Stability against breakup of a trion on a neutral donor with hole mass 8 and electron mass 1

Five point charges move in continuous three-dimensional space, with H = Σ pᵢ²/2mᵢ + Σᵢ<ⱼ qᵢqⱼ/rᵢⱼ and ħ = 1. Particles 1 to 5 have charges +1, +1, −1, −1, −1 and masses ∞, 8, 1, 1, 1. E is the bottom of the spectrum. No exclusion principle is imposed, as if identical particles were bosons or all had different internal states. Labels such as 13 name groups of particles. Is there a bound state, and by how much?

All bounds are rounded outwards (lower ones down, upper ones up), with T and the required −V rounded up. Percentages come from the printed numbers and, except the first trial function's, are rounded down.

By the HVZ theorem the continuum starts at the lowest breakup into two fragments. A trial energy proves binding only against lower bounds on those. A fragment with no attraction counts as 0, and a pair with attraction −g/r and ν = 1/mᵢ + 1/mⱼ has −g²/(2ν). Triples are bounded below by a verified local energy (Barta) or by their pairs, and quadruples by a splitting into triples or by H₂'s clamped-nuclei curve. Upper bounds come from Gaussians or from their own breakups. Rounded outwards:
13, 14, 15: g = 1, ν = 1, energy −0.5
23, 24, 25: g = 1, ν = 1.125, energy [−0.44445, −0.44444]
123, 124, 125: [−0.53430, −0.53273], at least 6.5% below its pair 13
134, 135, 145: [−0.53050, −0.52774], at least 5.5% below its pair 13
234, 235, 245: [−0.46899, −0.46648], at least 4.9% below its pair 23
1234, 1235, 1245: [−1.08240, −1.03327]
1345: [−0.75114, −0.52774]
2345: [−0.66762, −0.46648]

The breakups, up to symmetry, are:
fragments | their charges | energy
1234 + 5 | 0, −1 | [−1.08240, −1.03327]
134 + 25 | −1, 0 | [−0.97495, −0.97218]
234 + 15 | −1, 0 | [−0.96899, −0.96648]
123 + 45 | +1, −2 | [−0.53430, −0.53273]
1345 + 2 | −2, +1 | [−0.75114, −0.52774]
2345 + 1 | −2, +1 | [−0.66762, −0.46648]
345 + 12 | −3, +2 | 0
The lowest is 1234 + 5.

A first trial function is exp(−Σ aᵢⱼrᵢⱼ²), with a₁₃ = a₁₄ = a₁₅ = 0.074, a₂₃ = a₂₄ = a₂₅ = 0.063 and the rest zero. Its kinetic energy is (3/2)Σaν ≈ (3/2)(3 × 0.074 × 1 + 3 × 0.063 × 1.125) ≈ 0.652. Each ⟨1/r⟩ is √(8/(πΩ)), where Ω is the pair's resistance in a network of conductances aᵢⱼ: Ω₁₂ = 9.796, Ω₁₃ = Ω₁₄ = Ω₁₅ = 9.371, Ω₂₃ = Ω₂₄ = Ω₂₅ = 10.16, Ω₃₄ = Ω₃₅ = Ω₄₅ = 14.60. The potential energy is 0.5099 − 3 × 0.5213 − 3 × 0.5006 + 3 × 0.4176 ≈ −1.303. The total, about −0.651, is 40% short of −1.08240.

Sums of such Gaussians, symmetrized and with every aᵢⱼ locally optimized as a random search adds terms, under a growing cap on their widths, give in ball arithmetic the upper bounds U. Margins are relative, and rounded down.
Gaussians | U | margin below −1.08240 | below −1.03327 (no proof) | seconds
1 | −0.896 | −17.3% | −13.3% | 0.04
4 | −1.055 | −2.54% | 2.10% | 0.2
12 | −1.105 | 2.08% | 6.94% | 0.9
35 | −1.11834 | 3.32% | 8.23% | 2.6
100 | −1.12112 | 3.57% | 8.50% | 8.4
300 | −1.12155 | 3.61% | 8.54% | 54

U first passes −1.08240 with 12 Gaussians. The system is bound, by at least 0.0391. A separate splitting of H into triples gives E ≥ −2.0362, so the binding energy is at most 1.01.

In the last trial state (⟨1/r⟩ is rounded so as to raise the energy, and ⟨r⟩ is uncertified):
pairs | qᵢqⱼ | ⟨1/r⟩ | ⟨r⟩ | ⟨r⟩ of the pair alone
12 | +1 | 0.57930 | 1.95 | –
13, 14, 15 | −1 | 0.69558 | 2.25 | 1.50
23, 24, 25 | −1 | 0.64763 | 2.37 | 1.69
34, 35, 45 | +1 | 0.40242 | 3.30 | –
Its potential energy is thus V ≤ −2.2430, and its kinetic energy is found to be T ≤ 0.70216/m₂ + 0.34460/m₃ + 0.34460/m₄ + 0.34460/m₅. For other masses the same state, best dilated, gives E ≤ −V²/(4T). That proves binding if it's below each breakup whose fragments don't have opposite charges, since a 1/r tail binds any that do. For a fragment of three or more, lighter particles keep the lower bound, and ones f times as heavy at worst multiply it by f. For example:
change | T | E ≤ | those breakups ≥ | verdict
m₂ × 0.5 | 1.2094 | −1.0399 | −1.0824 (1234 + 5) | undecided
m₂ × 0.9 | 1.1314 | −1.1116 | −1.0824 (1234 + 5) | bound
m₂ × 1.1 | 1.1136 | −1.1294 | −1.1907 (1234 + 5) | undecided
m₂ × 2 | 1.0777 | −1.1670 | −2.1648 (1234 + 5) | undecided
m₃ × 0.5 | 1.4662 | −0.8578 | −1.0824 (1234 + 5) | undecided
m₃ × 0.9 | 1.1599 | −1.0843 | −1.0824 (1234 + 5) | bound
m₃ × 1.1 | 1.0903 | −1.1535 | −1.1907 (1234 + 5) | undecided
m₃ × 2 | 0.94927 | −1.3249 | −2.1648 (1234 + 5) | undecided
m₃, m₄ and m₅ × 0.5 | 2.1554 | −0.5835 | −1.0824 (1234 + 5) | undecided
m₃, m₄ and m₅ × 0.9 | 1.2365 | −1.0171 | −1.0824 (1234 + 5) | undecided
m₃, m₄ and m₅ × 1.1 | 1.0276 | −1.2239 | −1.1907 (1234 + 5) | bound
m₃, m₄ and m₅ × 2 | 0.60467 | −2.0800 | −2.1648 (1234 + 5) | undecided
At the original masses it's enough that −V ≥ 2.2037 > √(4 × 1.1216 × 1.08240). The repulsions add up to at most 1.787 and can only raise thresholds, so they could all be 2.1% stronger.